Spectral gap of wires joined as a complete bipartite graph K₃,₃

The wires are AD, AE, AF, BD, CD, CE, CF of length 1; BE, BF of length 2. The Hamiltonian is −d²/dx², with ψ continuous and outgoing slopes that add up to zero at each vertex, so λ₁ = 0. Bound the gap λ₂. Does deleting a wire raise it or lower it?

Bounds are rounded outwards (lower ones down, upper ones up). Percentages and ratios come from the printed bounds.

No single cut disconnects the graph, so rearrangement compares it with a ring of the same length 11: λ₂ ≥ 4π²/121 ≥ 0.326.

From above, take ψ linear on each wire, with A = −3, B = 6, C = −3, D = 0, E = −2, F = −2.

wire | ℓ | ∫ψ′² | ∫ψ | ∫ψ²
AD | 1 | 9 | −3/2 | 3
AE | 1 | 1 | −5/2 | 19/3
AF | 1 | 1 | −5/2 | 19/3
BD | 1 | 36 | 3 | 12
BE | 2 | 32 | 4 | 56/3
BF | 2 | 32 | 4 | 56/3
CD | 1 | 9 | −3/2 | 3
CE | 1 | 1 | −5/2 | 19/3
CF | 1 | 1 | −5/2 | 19/3
all | 11 | 122 | −2 | 242/3

With its mean removed, λ₂ ≤ 122/(242/3 − (−2)²/11) = 2013/1325 ≤ 1.520.

On all such functions, ∫ψ′² − 1.5∫ψ² has the diagonal (1.5, −0.5, 1.5, 1.5, 0.5, 0.5) and the off-diagonals −1.25 for ℓ = 1 and −1 for ℓ = 2. Of its pivots 1.50, −0.500, 1.50, 2.54, 0.348, 0.282, one is negative, so these functions' gap exceeds 1.5. The rest of a general ψ vanishes at the vertices, adds its energy without a cross term, and costs at least π²/4. By Cauchy–Schwarz, 1/λ₂ ≤ 1/1.5 + 4/π², so λ₂ ≥ 0.9328. Dividing the wires into equal elements, the same two arguments give:

length | nodes | lower | upper | width/upper | time
1 | 8 | 1.18 | 1.35 | 13% | 1 ms
1/2 | 19 | 1.213 | 1.252 | 3.1% | 1 ms
1/4 | 41 | 1.2186 | 1.2282 | 0.78% | 2 ms
1/8 | 85 | 1.2199 | 1.2223 | 0.20% | 4 ms

On a wire of length ℓ, a solution of energy k² is fixed by its end values, which allows an exact count. The number of levels below k² is Σ⌊kℓ/π⌋ plus the number of negative Gaussian pivots of the vertex matrix with diagonal Σ cot kℓ and off-diagonals −1/sin kℓ.

Here every kℓ is below π, so only the pivots count.

k | pivots, A to F | count
1.1046 | 1.51, −0.981, 1.51, 1.13, 0.134, 0.0071 | 1
1.1047 | 1.51, −0.982, 1.51, 1.13, 0.132, −0.00012 | 2

The count alone gives 1.22014 ≤ λ₂ ≤ 1.22037, and its lower bound is 3.7 times the first one.

Deleting a wire removes both a connection and some length. The same count is repeated for each wire.

deleted | trial ψ at its vertices | new λ₂ ≥ | new λ₂ ≤ | change of midpoint
BE | 6, −2 | 1.0199 | 1.0200 | −16%
BF | 6, −2 | 1.0199 | 1.0200 | −16%
BD | 6, 0 | 0.70739 | 0.70740 | −42%
AD | −3, 0 | 1.0371 | 1.0372 | −15%
CD | −3, 0 | 1.0371 | 1.0372 | −15%
AE | −3, −2 | 0.92028 | 0.92029 | −25%
AF | −3, −2 | 0.92028 | 0.92029 | −25%
CE | −3, −2 | 0.92028 | 0.92029 | −25%
CF | −3, −2 | 0.92028 | 0.92029 | −25%

Among these, the largest fall is 42%, for BD.